Casimir inequalities for the spin-(½, ½, 2, ½, ½) Heisenberg kagome strip

Each cell n ∈ ℤ has spins aₙ, bₙ, cₙ, dₙ and fₙ of lengths ½, ½, 2, ½ and ½ (ħ = 1), and

H = Σₙ [4 (aₙ·cₙ + bₙ·cₙ + cₙ·dₙ + cₙ·fₙ) + 3 (aₙ·dₙ + bₙ·fₙ) + 2 (dₙ·aₙ₊₁ + fₙ·bₙ₊₁)].

Bound the ground-state energy per cell, e, in exact rationals by adding angular momenta.

Bounds and percentage ranges are rounded outwards (lower ends down, upper ends up). The gap and percentages come from the printed bounds.

Averaged over n, let x = ⟨aₙ·cₙ + bₙ·cₙ + cₙ·dₙ + cₙ·fₙ⟩/4, y = ⟨aₙ·dₙ + bₙ·fₙ⟩/2 and z = ⟨dₙ·aₙ₊₁ + fₙ·bₙ₊₁⟩/2, so that e = 16x + 6y + 4z. A block here is two groups of spins, with one coupling inside each and one between them. The pairs in a group of total length A add up to [A(A + 1) − Σs(s + 1)]/2, and groups of lengths A ≥ B have a scalar product in [−B(A + 1), AB]. A block's lowest level, averaged over its images under the lattice's symmetries, is a linear inequality on the means, and a linear program combines these.

Single bonds give x ≥ −3/2, y ≥ −3/4 and z ≥ −3/4, so e ≥ −24 − 9/2 − 3 = −63/2 = −31.5.

Blocks of three spins:
- With a₁ + d₁ of length 0 or 1, c₁·(a₁ + d₁) + 3 a₁·d₁ is at least 0 − 9/4 = −9/4 or −3 + 3/4 = −9/4, so 2x + 3y ≥ −9/4 (the last optimum had −21/4).
- d₁·(c₁ + a₂) ≥ −½×(5/2 + 1), so x + z ≥ −7/4 (was −9/4).
Then e = 8x + 2(2x + 3y) + 4(x + z) ≥ −12 − 9/2 − 7 = −47/2 = −23.5. An optimal point is x = −3/2, y = 1/4, z = −1/4. Such blocks of four, five or six gain nothing in x, y and z alone.

All two-group blocks of up to six among seven consecutive spins (ordered a₁, b₁, c₁, d₁, f₁, a₂, …), with 12 unknowns, stay at −47/2.

From above, take products of blocks in which two groups at full length are coupled to their least total spin. The projection theorem gives the moments, and a bond between blocks has their product. Periods of 1 and 2 cells were searched.
- Single spins, repeated every two cells: point a₁, b₁, d₁, f₁, c₂ up and c₁, a₂, b₂, d₂, f₂ down. Then x = −1, y = 1/4 and z = −1/4, so e ≤ −31/2 = −15.5.
- Pairs, repeated every two cells: couple c₁ with a₁ to total spin 3/2, pointing up, so that ⟨a₁·c₁⟩ = −3/2, ⟨cᶻ₁⟩ = 9/5 and ⟨aᶻ₁⟩ = −3/10; likewise c₂ with d₂, pointing down; point a₂, b₂, f₂ up and b₁, d₁, f₁ down. Then x = (−6×9/10 − 2×3/2)/8 = −21/20, y = (2×3/20 + 2×1/4)/4 = 1/5 and z = (−3×1/4 − 9/100)/4 = −21/100, so e ≤ −411/25 = −16.44.
- Up to five spins, repeated every cell: couple a₁ + b₁ + d₁ + f₁ (spin 2) with c₁ to a singlet, so that, for example, ⟨a₁·c₁⟩ = −3/2. Then x = −3/2, y = 1/4 and z = 0, so e ≤ −45/2 = −22.5.

Numerically, locally translation-invariant density matrices on 9 spins certify e ≥ −22.729 (0.4 s for the best cluster tried), and a matrix-product state of bond dimension 32 certifies e ≤ −22.665 (1 s). The gap between the rational bounds −47/2 and −45/2 is 1.00, about 4.4% of |e| ≈ 22.665. By the numerical bounds, the rational lower bound's own error is 77 to 84% of that gap.

The matrix-product state has x = −1.4879, y = 0.2473 and z = −0.0857 (uncertified). Its excess over −47/2 is the sum of each inequality's slack times its multiplier:

inequality | slack | multiplier | product
x ≥ −3/2 | 0.0121 | 8 | 0.0968
2x + 3y ≥ −9/4 | 0.0161 | 2 | 0.0322
x + z ≥ −7/4 | 0.1764 | 4 | 0.7056

These products, from the rounded means, add up to 0.8346.

With coupling J on the z bonds, e = 16x + 6y + 2Jz. The inequalities above give:

J | optimal x, y, z | e ≥
0 to 6 | −3/2, 1/4, −1/4 | −45/2 − (1/2)J
6 to 16 | −1, −1/12, −3/4 | −33/2 − (3/2)J